Eleven strictly correlated electrons in a dome-shaped dot

In the continuous plane, eleven electrons have a density ρ ∝ (1 − r²/4)³ for r < 2. Pairs at distance d repel with w = 1/d. V is the least mean repulsion of any plan, a joint distribution of the 11 positions with density ρ.

Bounds on V are rounded outwards (lower ones down, upper ones up), and percentages come from the printed numbers unless stated otherwise.

A first bound uses only ∫r²ρ = 11·0.8 = 8.8. As Σ_{i<j} d² = 11Σ|r_i|² − |Σr_i|², the mean d² of the 55 pairs is at most (1/5)·8.8 = 1.76, and since w is falling and convex in d², V is at least 55 times w at that d²: V ≥ 41.4.

Upper bounds. The mean number N(r) within r is 1, 2, … at r = 0.307, 0.442, 0.553, 0.654, 0.750, 0.846, 0.945, 1.05, 1.18, 1.34. Cut ρ into 2200 thin annuli of equal weight, deal them into 200 equally likely configurations, optimize each one's angles and rotate it at random. Placing electrons at N(r) = t, 1 + t, 2 + t, … for 0 < t < 1 gives V ≤ 53.381, the zigzag t, 2 − t, 2 + t, 4 − t, 4 + t, … gives 53.254, and annealing the deal gives 53.195 (7 s).

Lower bounds. Suppose w ≥ g = u(r) + u(r′) + Σ_{l≤L} K_l(r, r′) cos lθ at all radii and mutual angles θ, where each kernel K_l is positive semidefinite. Summed over all pairs and self-pairs, its term is a sum of squared multipole moments, which average at least those of ρ (zero for l > 0). So V ≥ 10∫ρu + ½∬ρρK₀ − ½Σ∫ρK_l(r, r). A semidefinite program finds g in 20 radial splines, and interval arithmetic checks it everywhere, lowering it slightly where needed. Gaps to the best plan are relative to its repulsion:
L | unknowns | V ≥ | gap | time | g at r = r′ = 0.8
0 | 210 | 37.938 | 29% | 5 s | 0.625
1 | 420 | 47.995 | 9.8% | 8 s | 0.878 + 0.356 cos θ
2 | 630 | 51.420 | 3.3% | 8 s | 1.026 + 0.574 cos θ + 0.173 cos 2θ
3 | 840 | 52.677 | 0.97% | 9 s | 1.120 + 0.717 cos θ + 0.279 cos 2θ + 0.089 cos 3θ
4 | 1050 | 53.071 | 0.23% | 12 s | 1.178 + 0.805 cos θ + 0.351 cos 2θ + 0.140 cos 3θ + 0.040 cos 4θ
6 | 1470 | 53.155 | 0.075% | 15 s | 1.211 + 0.857 cos θ + 0.393 cos 2θ + 0.173 cos 3θ + 0.065 cos 4θ + 0.016 cos 5θ
8 | 1890 | 53.156 | 0.073% | 22 s | 1.210 + 0.856 cos θ + 0.393 cos 2θ + 0.173 cos 3θ + 0.064 cos 4θ + 0.016 cos 5θ + 0.001 cos 8θ
Terms of g under 0.0005 in size are left out.

So 53.156 ≤ V ≤ 53.195. What follows is uncertified. In the best plan, multipole fluctuations account for 3% of the unrounded gap (l = 0), 17% (l = 1), 4% (l = 2), 6% (l = 3), 4% (l = 4), 2% (l = 5) and 3% (l = 6). The rest is any other l, w − g on the plan's pairs, and discretization.

The bound's derivative approximates the Kantorovich potential v = δV/δρ; a trap −v would balance the repulsion. The last three columns are averages over the best plan, for an electron at r and for the count within r:
r | N(r) | ρ | v − v(1.6) | r² × outward force | distance to nearest neighbour | count's variance
0.14 | 0.21 | 3.5 | 8.01 | 0.04 | 0.56 | 0.17
0.24 | 0.62 | 3.4 | 7.76 | 0.18 | 0.56 | 0.24
0.4 | 1.66 | 3.1 | 7.11 | 0.79 | 0.57 | 0.23
0.53 | 2.78 | 2.8 | 6.40 | 1.73 | 0.57 | 0.28
0.64 | 3.86 | 2.5 | 5.69 | 2.74 | 0.59 | 0.59
0.75 | 5.00 | 2.2 | 4.92 | 4.05 | 0.61 | 0.80
0.85 | 6.04 | 1.9 | 4.20 | 5.25 | 0.66 | 0.07
0.96 | 7.14 | 1.6 | 3.42 | 6.42 | 0.69 | 0.73
1.1 | 8.40 | 1.2 | 2.49 | 7.52 | 0.73 | 0.84
1.2 | 9.15 | 0.92 | 1.89 | 8.25 | 0.77 | 0.16
1.4 | 10.26 | 0.46 | 0.845 | 9.18 | 0.87 | 0.19
1.6 | 10.82 | 0.16 | 0 | 9.82 | 1.0 | 0.15

How closely the rounded series for g follow w at r = r′ = 0.8:
θ | w | L = 1 | L = 2 | L = 4 | L = 8
15° | 4.788 | 1.222 | 1.730 | 2.379 | 2.535
30° | 2.415 | 1.186 | 1.610 | 2.031 | 2.101
45° | 1.633 | 1.130 | 1.432 | 1.608 | 1.619
60° | 1.250 | 1.056 | 1.227 | 1.245 | 1.244
75° | 1.027 | 0.970 | 1.025 | 1.003 | 1.016
90° | 0.884 | 0.878 | 0.853 | 0.867 | 0.882
105° | 0.788 | 0.786 | 0.728 | 0.785 | 0.786
120° | 0.722 | 0.700 | 0.653 | 0.720 | 0.718
150° | 0.647 | 0.570 | 0.615 | 0.636 | 0.647
180° | 0.625 | 0.522 | 0.625 | 0.624 | 0.623

Each program's dual is a relaxed pair distribution. In any plan 11 + 2⟨Σ_{i<j} cos lθ⟩ is a mean square, but these distributions need to keep it nonnegative only for l ≤ L:
l | L = 1 | L = 2 | L = 4 | L = 8 | plan
1 | 0.4 | 0.1 | 0.2 | 0.2 | 0.2
2 | −93 | 1.9 | 0.3 | 0.3 | 0.2
3 | 40 | −83 | 4 | 2.1 | 1.1
4 | 102 | 48 | 6 | 7 | 8
5 | −32 | 18 | −37 | 1.6 | 1.9
6 | −61 | 79 | 66 | 4 | 1.9

Some of the plan's configurations, as radii and angles from the outermost, with their repulsion before rounding:
1.3 at 0°, 1.2 at 78°, 1.2 at 155°, 1.1 at 286°, 1.1 at 222°, 0.67 at 39°, 0.63 at 113°, 0.61 at 330°, 0.51 at 182°, 0.49 at 259°, 0.097 at 50°: repulsion 53.0
1.5 at 0°, 1.3 at 170°, 1.1 at 287°, 0.96 at 230°, 0.95 at 80°, 0.73 at 127°, 0.70 at 33°, 0.63 at 334°, 0.51 at 185°, 0.41 at 268°, 0.17 at 74°: repulsion 53.1
1.6 at 0°, 1.3 at 177°, 1.1 at 288°, 0.95 at 83°, 0.91 at 233°, 0.76 at 130°, 0.73 at 34°, 0.65 at 337°, 0.47 at 186°, 0.38 at 274°, 0.22 at 75°: repulsion 53.2
1.5 at 0°, 1.3 at 173°, 1.0 at 63°, 1.0 at 269°, 0.91 at 118°, 0.78 at 221°, 0.77 at 317°, 0.59 at 12°, 0.48 at 167°, 0.35 at 81°, 0.26 at 274°: repulsion 53.4
1.4 at 0°, 1.3 at 160°, 1.1 at 259°, 0.91 at 54°, 0.88 at 108°, 0.83 at 308°, 0.81 at 212°, 0.55 at 359°, 0.49 at 161°, 0.32 at 263°, 0.29 at 75°: repulsion 53.5